Bounding H² instead of H: an Ising model with transverse fields on some sites on an open chain of three sites

Each site has a spin ½ with Pauli matrices X, Y, Z, and a string is a product of these. Enclose the lowest eigenvalue E₀ of
  (a) H = 2Z₁Z₂ + 2Z₂Z₃ − 2X₁ − X₂
  (b) H = −Z₁Z₂ − Z₂Z₃ − X₂ − X₃
  (c) H = Z₁Z₂ + Z₂Z₃ − 4X₂ − 4X₃
  (d) H = −Z₁Z₂ − Z₂Z₃ − 2X₂ − 3X₃

Bounds are rounded outwards (lower ones down, upper ones up). Percentages come from the rounded numbers as printed.

(a) A sum Σ aP of mutually anticommuting strings squares to Σ a², so it is at least −√(Σ a²). Splitting the terms into such groups,
  −2X₁ + 2Z₁Z₂ ≥ −√(4 + 4) = −2√2
  −X₂ + 2Z₂Z₃ ≥ −√(1 + 4) = −√5
and E₀ ≥ −2√2 − √5 ≥ −5.0645.

In H², only commuting pairs leave cross terms:
  2(2Z₁Z₂)(2Z₂Z₃) = 8Z₁Z₃
  2(2Z₂Z₃)(−2X₁) = −8X₁Z₂Z₃
  2(−2X₁)(−X₂) = 4X₁X₂
So H² = 13 + 8Z₁Z₃ − 8X₁Z₂Z₃ + 4X₁X₂.

Grouping again,
  4X₁X₂ + 8Z₁Z₃ − 8X₁Z₂Z₃ ≤ √(16 + 64 + 64) = 12
Thus H² ≤ 25 and E₀ ≥ −5.

For an upper bound, take these blocks side by side (unnormalized, with Z = 1 on ↑):
  3|↑↑⟩ + |↑↓⟩ + 7|↓↑⟩ + |↓↓⟩ on sites 1 and 2, with ⟨X₁⟩ = 11/15, ⟨X₂⟩ = 1/3, ⟨Z₂⟩ = 14/15, ⟨Z₁Z₂⟩ = −2/3
  |↓⟩ on site 3, with ⟨Z₃⟩ = −1
A term's mean is the product of its parts' means in the blocks. This gives ⟨H⟩ = 2·(−2/3) + 2·(14/15)·(−1) − 2·(11/15) − 1/3 = −5. The bounds meet, so E₀ = −5.

(b) Grouping the terms,
  −X₂ − Z₁Z₂ ≥ −√(1 + 1) = −√2
  −X₃ − Z₂Z₃ ≥ −√(1 + 1) = −√2
and E₀ ≥ −2√2 ≥ −2.8285.

The cross terms are
  2(−Z₁Z₂)(−Z₂Z₃) = 2Z₁Z₃
  2(−Z₁Z₂)(−X₃) = 2Z₁Z₂X₃
  2(−X₂)(−X₃) = 2X₂X₃
So H² = 4 + 2Z₁Z₃ + 2Z₁Z₂X₃ + 2X₂X₃.

Grouping again,
  2X₂X₃ + 2Z₁Z₂X₃ + 2Z₁Z₃ ≤ √(4 + 4 + 4) = 2√3
Thus H² ≤ 4 + 2√3 and E₀ ≥ −2.7321.

For an upper bound, take the state:
  4|↑↑↑⟩ + 2|↑↑↓⟩ + |↑↓↑⟩ + |↑↓↓⟩ on sites 1, 2 and 3, with ⟨X₂⟩ = ⟨Z₂Z₃⟩ = 6/11, ⟨X₃⟩ = ⟨Z₁Z₂⟩ = 9/11
This gives ⟨H⟩ = −9/11 − 6/11 − 6/11 − 9/11 = −30/11 ≤ −2.7272.

Hence −2.7321 ≤ E₀ ≤ −2.7272, a gap of 0.18% of the trial energy's depth below the spectrum's mean (at 0). Numerically (uncertified) E₀ ≈ −2.73205, so the upper bound has 99% of the slack.

(c) Grouping the terms,
  −4X₂ + Z₁Z₂ ≥ −√(16 + 1) = −√17
  −4X₃ + Z₂Z₃ ≥ −√(16 + 1) = −√17
and E₀ ≥ −2√17 ≥ −8.2463.

The cross terms are
  2(Z₁Z₂)(Z₂Z₃) = 2Z₁Z₃
  2(Z₁Z₂)(−4X₃) = −8Z₁Z₂X₃
  2(−4X₂)(−4X₃) = 32X₂X₃
So H² = 34 + 2Z₁Z₃ − 8Z₁Z₂X₃ + 32X₂X₃.

Grouping again,
  32X₂X₃ − 8Z₁Z₂X₃ + 2Z₁Z₃ ≤ √(1024 + 64 + 4) = 2√273
Thus H² ≤ 34 + 2√273 and E₀ ≥ −8.1882.

For an upper bound, take the state:
  5|↑↑↑⟩ + 5|↑↑↓⟩ + 7|↑↓↑⟩ + 6|↑↓↓⟩ on sites 1, 2 and 3, with ⟨X₂⟩ = 26/27, ⟨X₃⟩ = 134/135, ⟨Z₁Z₂⟩ = −7/27, ⟨Z₂Z₃⟩ = −13/135
This gives ⟨H⟩ = −7/27 − 13/135 − 4·(26/27) − 4·(134/135) = −368/45 ≤ −8.1777.

Hence −8.1882 ≤ E₀ ≤ −8.1777, a gap of 0.13% of the trial energy's depth below the spectrum's mean (at 0). Numerically E₀ ≈ −8.1881, so the upper bound has over 99% of the slack.

(d) Grouping the terms,
  −2X₂ − Z₁Z₂ ≥ −√(4 + 1) = −√5
  −3X₃ − Z₂Z₃ ≥ −√(9 + 1) = −√10
and E₀ ≥ −√5 − √10 ≥ −5.3984.

The cross terms are
  2(−Z₁Z₂)(−Z₂Z₃) = 2Z₁Z₃
  2(−Z₁Z₂)(−3X₃) = 6Z₁Z₂X₃
  2(−2X₂)(−3X₃) = 12X₂X₃
So H² = 15 + 2Z₁Z₃ + 6Z₁Z₂X₃ + 12X₂X₃.

Grouping again,
  12X₂X₃ + 6Z₁Z₂X₃ + 2Z₁Z₃ ≤ √(144 + 36 + 4) = 2√46
Thus H² ≤ 15 + 2√46 and E₀ ≥ −5.3446.

For an upper bound, take the state:
  4|↑↑↑⟩ + 3|↑↑↓⟩ + 2|↑↓↑⟩ + 2|↑↓↓⟩ on sites 1, 2 and 3, with ⟨X₂⟩ = 28/33, ⟨X₃⟩ = 32/33, ⟨Z₁Z₂⟩ = 17/33, ⟨Z₂Z₃⟩ = 7/33
This gives ⟨H⟩ = −17/33 − 7/33 − 2·(28/33) − 3·(32/33) = −16/3 ≤ −5.3333.

Hence −5.3446 ≤ E₀ ≤ −5.3333, a gap of 0.21% of the trial energy's depth below the spectrum's mean (at 0). Numerically E₀ ≈ −5.34459, so the upper bound has over 99% of the slack.